The order of levels in a Coulomb potential with a 1/r³ core in three dimensions

(a) A particle in three dimensions has H = −∇² + V with V = 4/r³ − 20/r (ħ²/2m = 1). Let E(n, ℓ) be the level with n radial nodes and angular momentum ℓ ≥ 0. Place E(1, 0) among the nodeless levels E(0, ℓ).
(b) As in (a), with V = 4/r³ − 60/r.

Bounds are rounded outwards (lower ones down, upper ones up). Percentages come from the rounded numbers as printed.

(a) Sector ℓ = 0. Here ∇²ψ = ψ″ + 2ψ′/r, with weight r². The Kratzer potential V₀ = 176/(25r²) − 576/(25r) has levels eₙ = −82944/(25(5n + 16)²). Since
  r³(V − V₀ + 3/50) = 3r³/50 + 76r²/25 − 176r/25 + 4 = (r − 1)²(3r/50 + 5/8) + (507/200)(r − 15/13)² ≥ 0
min–max gives E(1, 0) ≥ −9216/1225 − 3/50 = −18579/2450.

Take φ = r³ e^(−3r) and the orthogonal χ = (r − 3/2)φ. Matrix elements are taken as (g, Hh) = ∫(g′h′ + Vgh). Averaging over the normalized φ², ⟨rⁿ⁺¹⟩/⟨rⁿ⟩ = (n + 9)/6, so ⟨1/r³⟩ = 9/14, ⟨1/r²⟩ = 9/14, ⟨1/r⟩ = 3/4, ⟨r⟩ = 3/2 and ⟨r²⟩ = 5/2. Then
  (φ, Hφ) = ⟨9 − 38/r + 9/r² + 4/r³⟩ = 9 − 57/2 + 81/14 + 18/7 = −78/7
  (φ, Hχ) = ⟨9r − 109/2 + 69/r − 19/(2r²) − 6/r³⟩ = 27/2 − 109/2 + 207/4 − 171/28 − 27/7 = 11/14
  (χ, Hχ) = ⟨9r² − 71r + 637/4 − 235/(2r) + 33/(4r²) + 9/r³⟩ = 45/2 − 213/2 + 637/4 − 705/8 + 297/56 + 81/14 = −25/14
  ‖χ‖² = ⟨r² − 3r + 9/4⟩ = 5/2 − 9/2 + 9/4 = 1/4
The Ritz values solve (E + 78/7)(E + 50/7) = 121/49, so E(0, 0) ≤ −64/7 − √(2² + 121/49) = −64/7 − √317/7 < −11.68 and E(1, 0) ≤ −64/7 + √(2² + 121/49) = √317/7 − 64/7 < −6.59.

Sector ℓ = 1, where ψ = rf(r) times a harmonic and the weight is r⁴. Take f = φ = r³ e^(−4r), so that f′/φ = 3/r − 4. Averaging over the normalized φ², ⟨rⁿ⁺¹⟩/⟨rⁿ⟩ = (n + 11)/8, so ⟨1/r³⟩ = 32/45, ⟨1/r²⟩ = 32/45 and ⟨1/r⟩ = 4/5. Then
  kinetic = ⟨16 − 24/r + 9/r²⟩ = 16 − 96/5 + 32/5 = 16/5
  potential = ⟨−20/r + 4/r³⟩ = −16 + 128/45 = −592/45
and E(0, 1) ≤ 16/5 − 592/45 = −448/45 < −9.95.

Sector ℓ = 3, where ψ = r³f(r) times a harmonic and the weight is r⁸. Here H ≥ inf U with U = V + div W − W² and div W = W′ + 8W/r. For W = 2,
  div W = 16/r and W² = 4
  U = −4 − 4/r + 4/r³
  r³(U + 28/5) = 8r³/5 − 4r² + 4 = (r − 5/3)²(8r/5 + 4/3) + 8/27 ≥ 0
so E(0, 3) ≥ −28/5 = −5.6.

So E(0, 1) < E(1, 0) < E(0, 3), with −7.59 ≤ E(1, 0) ≤ −6.59, a width of 20% of its numerical height above E(0, 0). These bounds don't place E(0, 2). Numerically (uncertified), E(1, 0) ≈ −6.651, E(0, 0) ≈ −11.774, E(0, 1) ≈ −10.008, E(0, 2) ≈ −7.499 and E(0, 3) ≈ −5.279.

(b) Sector ℓ = 0. Here ∇²ψ = ψ″ + 2ψ′/r, with weight r². The Kratzer potential V₀ = 221/(16r²) − 289/(4r) has levels eₙ = −83521/(4(4n + 17)²). Since
  r³(V − V₀) = 49r²/4 − 221r/16 + 4 = (49/4)(r − 221/392)² + 1335/12544 ≥ 0
min–max gives E(1, 0) ≥ −83521/1764.

Take φ = r⁴ e^(−7r) and the orthogonal χ = (r − 11/14)φ. Averaging over the normalized φ², ⟨rⁿ⁺¹⟩/⟨rⁿ⟩ = (n + 11)/14, so ⟨1/r³⟩ = 343/90, ⟨1/r²⟩ = 98/45, ⟨1/r⟩ = 7/5, ⟨r⟩ = 11/14 and ⟨r²⟩ = 33/49. Then
  (φ, Hφ) = ⟨49 − 116/r + 16/r² + 4/r³⟩ = 49 − 812/5 + 1568/45 + 686/45 = −2849/45
  (φ, Hχ) = ⟨49r − 323/2 + 778/(7r) − 60/(7r²) − 22/(7r³)⟩ = 77/2 − 323/2 + 778/5 − 56/3 − 539/45 = 88/45
  (χ, Hχ) = ⟨49r² − 207r + 6959/28 − 4853/(49r) + 176/(49r²) + 121/(49r³)⟩ = 33 − 2277/14 + 6959/28 − 4853/35 + 352/45 + 847/90 = −1063/420
  ‖χ‖² = ⟨r² − 11r/7 + 121/196⟩ = 33/49 − 121/98 + 121/196 = 11/196
The Ritz values solve (E + 2849/45)(E + 7441/165) = 137984/2025, so E(0, 0) ≤ −26831/495 − √((4508/495)² + 137984/2025) < −66.49 and E(1, 0) ≤ −26831/495 + √((4508/495)² + 137984/2025) < −41.91.

Sector ℓ = 2, where ψ = r²f(r) times a harmonic and the weight is r⁶. Take f = φ = r² e^(−7r), so that f′/φ = 2/r − 7. Averaging over the normalized φ², ⟨rⁿ⁺¹⟩/⟨rⁿ⟩ = (n + 11)/14, so ⟨1/r³⟩ = 343/90, ⟨1/r²⟩ = 98/45 and ⟨1/r⟩ = 7/5. Then
  kinetic = ⟨49 − 28/r + 4/r²⟩ = 49 − 196/5 + 392/45 = 833/45
  potential = ⟨−60/r + 4/r³⟩ = −84 + 686/45 = −3094/45
and E(0, 2) ≤ 833/45 − 3094/45 = −2261/45 < −50.24.

Sector ℓ = 3, where ψ = r³f(r) times a harmonic and the weight is r⁸. Here H ≥ inf U with U = V + div W − W² and div W = W′ + 8W/r. For W = 19/3 − 4/(3r),
  div W = 152/(3r) − 28/(3r²) and W² = 361/9 − 152/(9r) + 16/(9r²)
  U = −361/9 + 68/(9r) − 100/(9r²) + 4/r³
  r³(U + 202/5) = 13r³/45 + 68r²/9 − 100r/9 + 4 = (r − 2/3)²(13r/45 + 676/135) + (44/15)(r − 7/9)² ≥ 0
so E(0, 3) ≥ −202/5 = −40.4.

So E(0, 2) < E(1, 0) < E(0, 3), with −47.35 ≤ E(1, 0) ≤ −41.91, a width of 22% of its numerical height above E(0, 0). Numerically (uncertified), E(1, 0) ≈ −42.144, E(0, 0) ≈ −66.987, E(0, 2) ≈ −50.439 and E(0, 3) ≈ −39.422.